Beyond T2 with three-electron density matrices: singlet GaB at 3 Å, (6e, 8o)

The bond is stretched from 2.07 to 3 Å. H is the Coulomb Hamiltonian of 6 electrons in the 8 natural orbitals of a ¹A₁ CASSCF/cc-pVDZ solution, with 15 inner orbitals (8 a₁, 1 a₂, 3 b₁, 3 b₂) kept full. This finite model is defined by its integrals in double precision, and its lower bounds say nothing about the continuum.

Orbitals (C2v labels; main atomic weights):
1 (a₁): σ; Ga 4s 66%, B 2s 16%
2 (a₁): σ*; B 2s 56%, Ga 4s 26%
3 (a₁): σ; B 2p 46%, Ga 4p 26%
4 (a₁): σ*; Ga 4p 51%, B 2p 41%
5 (b₁), 6 (b₂): B 2pπ
7 (b₁), 8 (b₂): Ga 4pπ

The determinant Φ with occupations |22200000⟩ lies at −1947.7081 hartree. E is H's lowest singlet eigenvalue, in millihartree (mEh) from there, and −E will be called the correlation energy. How much of the gap that the two-electron conditions leave do the four three-electron conditions close, and which of them matter?

Energy bounds are rounded outwards (lower ones down, upper ones up). The gaps and percentages that follow come from the printed numbers, except the last sentence's shares, which are rounded to add up to 100%.

⟨H⟩ is linear in the one- and two-electron density matrices (the moments), so its minimum under conditions that every state obeys is a lower bound, here certified in interval arithmetic. The minimizing moments are called the optimum. With annihilators a, occupations n = a†a and their total N, ⟨B†B⟩ ≥ 0 for any linear combination B of monomials aa (D), a†a† (Q) or a†a (G). For aaa (T1) or a†aa (T2), the three-electron terms cancel in ⟨B†B + BB†⟩ ≥ 0. The moments are spin-invariant, and obey the sum rules ⟨X(N − 6)⟩ = ⟨XS_z⟩ = 0 for X = 1 or a†a.

Full CI (328 ¹A₁ functions) gives a state Ψ with the leading weights |22200000⟩ 0.841, |22020000⟩ 0.027, |21102000⟩ 0.011, |21100200⟩ 0.011, |12120000⟩ 0.011, |22002000⟩ 0.0097. Ψ proves E ≤ −90.7316 and is numerically exact, so a lower bound's gap to that is its own slack. With two-electron moments alone:
conditions | E ≥ | gap | gap over −E | seconds
DQG | −100.34 | 9.6084 | 11% | 0.2
DQG+T1 | −97.61 | 6.8784 | 7.6% | 0.3
DQG+T1+T2 | −90.8436 | 0.1120 | 0.12% | 2.3

T1 and T2 each ask only that a sum of two squares be positive. With three-electron moments as further unknowns, each square can be held positive alone: ⟨B†B⟩ ≥ 0 for B of type aaa (D3) and a†a†a† (Q3), which add up to T1, and a†aa (E3) and a†a†a (F3), which add up to T2. The sum rules, now also with X = a†a†aa, tie the 20 electron triples to the 15 pairs. The unknowns grow from 352 to 4,488, and the new conditions are matrices of these sizes, by spatial symmetry.
operators | a₁ | a₂ | b₁ | b₂
D3, Q3, spin 1/2 | 52 | 32 | 42 | 42
D3, Q3, spin 3/2 | 12 | 16 | 14 | 14
E3, F3, spin 1/2 | 160 | 96 | 128 | 128
E3, F3, spin 3/2 | 64 | 48 | 56 | 56

Each line below adds some of them to DQG+T1+T2. An eigenvalue is the least value of a condition's mean square over B with coefficients of norm 1, and the last column has those below −10⁻⁵ of the conditions left out, at the optimum found. That optimum is uncertified. Its three-electron moments do not enter ⟨H⟩ and need not be unique, so one violated inequality can sometimes be mended at no cost, even where the whole condition cannot.
added | E ≥ | gap over −E | share of the DQG+T1+T2 gap closed | seconds | eigenvalues
D3 and Q3 | −90.8420 | 0.12% | 1.4% | 62 | E3 −0.0035, F3 −0.0044
E3 | −90.7686 | 0.041% | 67% | 64 | D3 −0.00003, Q3 −0.00030, F3 −0.00050
F3 | −90.8158 | 0.093% | 25% | 65 | D3 −0.0076, E3 −0.013
E3 and F3 | −90.7440 | 0.014% | 89% | 80 | D3 −0.00002
all four | −90.7425 | 0.012% | 90% | 107 | –

With D3 and Q3, the optimum violates F3, for example on orbitals 1 [σ] and 4 [σ*]. For B = a†₁↑a†₄↑a₄↓, B†B = (1−n₁↑)(1−n₄↑)n₄↓ = n₄↓ − n₁↑n₄↓ − n₄↑n₄↓ + n₁↑n₄↑n₄↓ has the rounded mean 0.0000 in Ψ, but −0.0003 in that optimum. T2 lets this pass, because the optimum's ⟨BB†⟩ is about 0.00070, which makes up for it. Imposing this inequality alone gains next to nothing.

With F3, the optimum violates E3, for example on orbitals 5, 6 [B 2pπ] and 7, 8 [Ga 4pπ]. Take B₁ = a†₅↓a₈↓a₇↑ and B₂ = a†₇↓a₆↓a₅↑.
rounded mean of | Ψ | optimum
B₁†B₁ = (1−n₅↓)n₇↑n₈↓ = n₇↑n₈↓ − n₅↓n₇↑n₈↓ | 0.000 | 0.000
B₂†B₂ = n₅↑n₆↓(1−n₇↓) | 0.000 | 0.000
B₁†B₂ = a†₇↑a†₈↓a₅↓a†₇↓a₆↓a₅↑ = −a†₇↑a†₇↓a†₈↓a₆↓a₅↓a₅↑ | 0.000 | 0.007
In the last column B₁ has a mean square of about zero, which by Cauchy–Schwarz leaves no room for such a cross term. For B = B₁ − B₂, ⟨B†B⟩ = 0.000 + 0.000 − 2×0.007 = −0.014, against 0.000 in Ψ. T2 lets this pass, because the optimum's ⟨BB†⟩ is about 0.064, which makes up for it. Imposing this 2×2 block alone gains next to nothing.

The optima can be compared with Ψ. In this selection, n with no arrow counts both spins, and S is an orbital's spin.
rounded mean of | Ψ | all four | DQG+T1+T2 | DQG
n₁ | 1.936 | 1.936 | 1.936 | 1.920
n₂ | 1.891 | 1.891 | 1.890 | 1.866
n₃ | 1.837 | 1.837 | 1.836 | 1.754
n₄ | 0.121 | 0.121 | 0.121 | 0.131
n₅, n₆ | 0.064 | 0.064 | 0.065 | 0.101
n₇, n₈ | 0.043 | 0.043 | 0.044 | 0.063
a†₄↑a†₄↓a₃↓a₃↑ | −0.162 | −0.162 | −0.161 | −0.162
a†₅↑a†₅↓a₃↓a₃↑ | −0.098 | −0.098 | −0.099 | −0.120
a†₅↑a†₅↓a₂↓a₂↑ | −0.077 | −0.077 | −0.077 | −0.087
S₂·S₃ | −0.028 | −0.028 | −0.029 | −0.020
S₁·S₂ | −0.015 | −0.015 | −0.015 | −0.014

So −90.7425 ≤ E ≤ −90.7316. The three-electron conditions divide the gap by about 0.1120/0.0109 = 10, for 47 times the run time. What is left is the sum of the certificate's squares in Ψ. In the one found, before rounding, F3 holds 48%, E3 holds 46% and D3 holds 6%.